Jaynes–Cummings–Hubbard model on the zigzag chain at filling 1

Each site of the infinite zigzag chain (short bonds join i to i + 1, and long bonds i to i + 2) holds any number of photons a, and one two-level atom with lowering operator σ, so that n = a†a + σ†σ counts excitations. A site has 2 short bonds and 2 long bonds.
H = −Σ_short K_ij − ¼ Σ_long K_ij + Σ u_i, with K_ij = a_i†a_j + h.c. and u = −20(a†σ + σ†a).
Bound e, the lowest energy per site at mean density ⟨n⟩ = 1.

Bounds and percentage ranges are rounded outwards (lower ends down, upper ends up). Gaps and other percentages come from the printed numbers.

Anderson's bound writes H as a sum of overlapping cluster Hamiltonians h, each at least its lowest level. A chemical potential handles the density: replacing u by v = u + 12n shifts e by 12. Each h conserves N = Σ n, so small N can be diagonalized (levels at or near the minimum are rounded down, to certified floors). For the tail of large N, h is bounded by a sum of one-site floors, since ±K_ij ≤ n_i + n_j, and a tangent to the lower polariton, −20√n, gives u ≥ −15 − (20/3)n.
A short bond has h = −K₁₂ + 0.4(v₁ + v₂). On |σ, σ⟩, |a, σ⟩, |a, a⟩, |aσ, 0⟩, |a², 0⟩ (symmetrized) it is [9.6, −8√2, 0, 0, 0; −8√2, 9.6, −8√2, −1, 0; 0, −8√2, 9.6, 0, −2; 0, −1, 0, 9.6, −8√2; 0, 0, −2, −8√2, 9.6]. For N = 0…4 the lowest levels are 0, −3.716, −6.6979, −6.56, −5.859. For whole n the floor is (17/15)n − 6 ≥ 1.1n − 6 on each end, so h ≥ 1.1N − 12, which is at least −6.5 from N = 5 on.
A long bond has 1/4 times the h of a short bond.
So e ≥ −12 − 6.6979 − 1.6745 ≥ −20.373.

For the star of bonds around a site, let h be 0.71u + 10.65n at the centre, plus the mean of 0.19u + 3.32n − K over its 2 short neighbours, plus the mean of 0.1u + 2n − 0.25K over its 2 long neighbours. For N = 0…7 the lowest levels are 0, −3.608, −3.954, −4.204, −4.2148, −4.213, −3.709, −3.167, and none is below −2.590 from there to N = 21. For whole n the floor is (14/3)n − 10.65 ≥ 0.51n − 10.65 on the centre, (79/150)n − 1.425 ≥ 0.51n − 1.425 on each of 2 tips and (13/24)n − 0.75 ≥ 0.51n − 0.75 on each of 2 tips, so h ≥ 0.51N − 15, which is at least −3.78 from N = 22 on. The stars add up to H with u replaced by u + 15.97n, so e ≥ −15.97 − 4.2148 ≥ −20.185.

Trial states bound e from above. The best Gutzwiller product of one-site states that was found has n = 1. On-site energy −20 and hopping 0 give e ≤ −20.000. Products of clusters of 2 sites, holding 1/2 of the short bonds, give −20.061. A pair gas starts from n = 1 everywhere, each site in its lowest state, with energy −20. Exciting a bond to the normalized first-order correction to its two sites costs Δ = 200/17, with matrix element τ = 1.213 and 0.3032 on short and long bonds. Let ψ be the square root of a distribution that excites disjoint bonds with weight y² each, y = 0.1 and 0.025. As ψ ≥ 0 and no off-diagonal element of H is positive, other hops can be dropped, and a bond that is excited with probability w adds at most w(Δ − 2τ/y). The monomer–dimer recursion gives w ≥ 0.009686 and 0.0005998. With 1 and 1 bonds per site that adds at most −0.128, so e ≤ −20.128. Matrix-product states of bond dimension 2, 4, 8 and 12 give −20.079, −20.151, −20.151 and −20.151.

In the table, a cluster's bonds first have equal weights within a class, each with its share of its ends. Then each u, n and bond gets its own weight. The chemical potential is optimized for every entry. Sectors up to the listed N are certified one by one, on symmetric states, which hold the lowest level by Perron–Frobenius. A star's rim is the bonds among its tips. An asterisk means that the tail's floor is reached, so a higher N could do better. Gaps from the reweighted bounds to −20.151 are relative to T = 0.328, the size of the hopping energy in the matrix-product state.
clusters | sites | N ≤ | states in the largest sector | e ≥ (equal) | e ≥ (reweighted) | gap | seconds
bonds | 2, 2 | 18 | 37 | −20.373 | −20.373 | 68% | 0.2
pairs of adjacent bonds of one class | 3, 3 | 16 | 529 | −20.265 | −20.238 | 27% | 2
triangles | 3 | 8 | 137 | −20.241 | −20.236 | 26% | 0.3
two triangles on one bond | 4 | 21 | 12404 | −20.200 | −20.182* | 9.5% | 7
stars | 5 | 19 | 48750 | −24.172* | −20.183* | 9.8% | 32
stars with their rims | 5 | 19 | 88266 | −20.185 | −20.168* | 5.2% | 49

For the stars with their rims, leaving the weights of n, of u or of the bonds unoptimized gives −20.181, −20.184 or −20.180. With all weights free, also making equivalent sites agree on every P(n) up to n = 4 gives −20.163. Thus −20.163 ≤ e ≤ −20.151, and the Gutzwiller bound is too high by 46% to 50% of T.

With the hopping scaled by s, using reweighted triangles:
s | e ≥ | Gutzwiller e ≤
1/4 | −20.013 | −20.000
1/2 | −20.055 | −20.000
3/4 | −20.128 | −20.000
5/4 | −20.382 | −20.000
3/2 | −20.564 | −20.053
2 | −21.033 | −20.428
As e is concave in s, the true hopping energy at s = 1 is at least (−20.564 + 20.151)/0.5 = −0.826 and at most (−20.151 + 20.055)/0.5 = −0.192.